A particle in a floor plan of 15 rectangles

· · A · · ·
· · B C · D
E F G H I J
K L M N O ·

The columns are 3, 2, 2, 3, 3 and 2 wide, and the rows, from the top, 3, 2, 1 and 1 high. Bound the lowest eigenvalue λ of the continuum −∇² in the lettered region, with ψ = 0 on its walls. How is the kinetic energy shared between the directions?

Bounds, including the ranges in percent, are rounded outwards (lower ones down, upper ones up). Gaps and those ranges come from the printed bounds.

Enlarging the region lowers λ, so the enclosing 15×7 box gives λ ≥ π²(1/225 + 1/49) ≥ 0.2452. Rounding it into a disc of the same area 48 also lowers it (Faber–Krahn), so λ ≥ 2.4048²π/48 ≥ 0.3785. Along a wall-to-wall chord of length ℓ, the kinetic energy is at least π²/ℓ² per unit probability. Summed over the axis-parallel chords through a point, 1/ℓ² is 1/225 + 1/49 = 274/11025 in G; 1/169 + 1/49 = 218/8281 in M; 1/49 + 1/25 = 74/1225 in B; 1/225 + 1/16 = 241/3600 in H; 1/169 + 1/16 = 185/2704 in N; 1/25 + 1/16 = 41/400 in C; and no less in A, D, E, F, I, J, K, L and O. So λ ≥ 274π²/11025 ≥ 0.2452.

The inscribed 5×4 rectangle BCGHMN gives λ ≤ 41π²/400 ≤ 1.012. A better trial state mixes the normalized ground states of three rectangles, each extended by zero: u₁ on BCGHMN (5×4, level 1.012), u₂ on EFGHIKLMNO (13×2, level 2.526) and u₃ on ABGM (2×7, level 2.669). Where they overlap, (∫uᵢuⱼ, ∫∇uᵢ·∇uⱼ) is (0.444, 0.301) for u₁u₂; (0.317, 0.190) for u₁u₃; (0.142, 0.0372) for u₂u₃. These are rounded to the safe side, and ψ = 10u₁ + u₂ + u₃ has ∫ψ² ≥ 117.504 and ∫|∇ψ|² ≤ 116.2894, so λ ≤ 0.9897.

Hersch's method gives each shared edge its own number p, and adds p∫ψ² over that edge to the energy on one side and −p∫ψ² on the other, which changes nothing in total. Each rectangle then separates into intervals with these Robin coefficients at their ends (∞ at walls), and λ is at least the lowest rectangle's level. The table gives each interval's two coefficients and its ground state, with rounded constants and coordinates measured within the rectangle, and adds up the exact levels, each rounded down.

rectangle | x ends: ground state | y ends: ground state | level ≥
A | (∞, ∞): sin(πx/2) | (−1.25, ∞): sinh(1.25(3−y)) | 2.467 − 1.560 = 0.907
B | (∞, −0.02): sin(0.772x) | (−0.05, 1.25): sin(0.536(2−y) + 0.41) | 0.596 + 0.287 = 0.883
C | (0.02, ∞): sin(0.536(3−x)) | (−0.02, ∞): sin(0.772(2−y)) | 0.287 + 0.596 = 0.883
D | (∞, ∞): sin(πx/2) | (−1.27, ∞): sinh(1.25(2−y)) | 2.467 − 1.571 = 0.896
E | (∞, −0.88): sinh(0.871x) | (−0.38, ∞): sin(1.28(1−y)) | −0.758 + 1.645 = 0.887
F | (0.88, −1.52): cosh(1.52x + 0.66) | (0.4, ∞): sin(1.79(1−y)) | −2.317 + 3.206 = 0.889
G | (1.52, −0.15): sin(0.481x + 0.31) | (0.75, 0.05): cos(0.809y − 0.75) | 0.231 + 0.654 = 0.885
H | (0.15, 1.51): sin(0.510(3−x) + 0.33) | (0.76, 0.02): cos(0.791y − 0.77) | 0.260 + 0.625 = 0.885
I | (−1.51, 1.89): sinh(1.51(3−x) + 1.1) | (0.38, ∞): sin(1.78(1−y)) | −2.280 + 3.171 = 0.891
J | (−1.89, ∞): sinh(1.89(2−x)) | (∞, 1.27): sin(2.11y) | −3.565 + 4.461 = 0.896
K | (∞, −1.51): sinh(1.51x) | (∞, 0.38): sin(1.78y) | −2.280 + 3.171 = 0.891
L | (1.51, −0.85): sinh(0.833x + 0.62) | (∞, −0.4): sin(1.26y) | −0.694 + 1.598 = 0.904
M | (0.85, −0.12): sin(0.417x + 0.46) | (∞, −0.75): sin(0.845y) | 0.174 + 0.713 = 0.887
N | (0.12, 0.88): sin(0.452(3−x) + 0.47) | (∞, −0.76): sin(0.828y) | 0.204 + 0.686 = 0.890
O | (−0.88, ∞): sinh(0.871(3−x)) | (∞, −0.38): sin(1.28y) | −0.758 + 1.645 = 0.887

Hence λ ≥ 0.883, set by B and C. Subdividing tightens this. Each row below uses the optimal p on its grid for the lower bound, and Rayleigh–Ritz with piecewise biquadratic functions for the upper one. Graded parts grow as 1:3:5:… from both ends.

parts per side | numbers p | functions | lower | upper | gap/upper | time
1 | 19 | 39 | 0.885 | 0.943 | 6.2% | 6 ms
2 equal | 98 | 197 | 0.903 | 0.933 | 3.2% | 20 ms
4 equal | 436 | 873 | 0.915 | 0.930 | 1.6% | 0.1 s
8 equal | 1832 | 3665 | 0.9216 | 0.9281 | 0.70% | 0.2 s
8 graded | 1832 | 3665 | 0.9244 | 0.9275 | 0.33% | 0.1 s
16 graded | 7504 | 15009 | 0.92645 | 0.92731 | 0.093% | 0.8 s

The certificate's 0.883 closes 92% of the gap between Faber–Krahn's 0.3785 and the upper bound 0.92731.

Let T be the ground state's kinetic energy along the x axis. Multiplying that term by t is the same as dividing lengths along the axis by √t, and the new level is at most 0.92731 + (t − 1)T.

t | lower | upper | hence
0.25 | 0.5931 | 0.5947 | T ≤ 0.446
0.64 | 0.7972 | 0.7986 | T ≤ 0.362
0.81 | 0.8602 | 0.8617 | T ≤ 0.354
1.21 | 0.9945 | 0.9962 | T ≥ 0.319
1.44 | 1.0663 | 1.0681 | T ≥ 0.315
4 | 1.6984 | 1.7022 | T ≥ 0.257

With 0.92645 ≤ λ ≤ 0.92731, T is 34% to 39% of λ along x (the best trial state has 36.3%).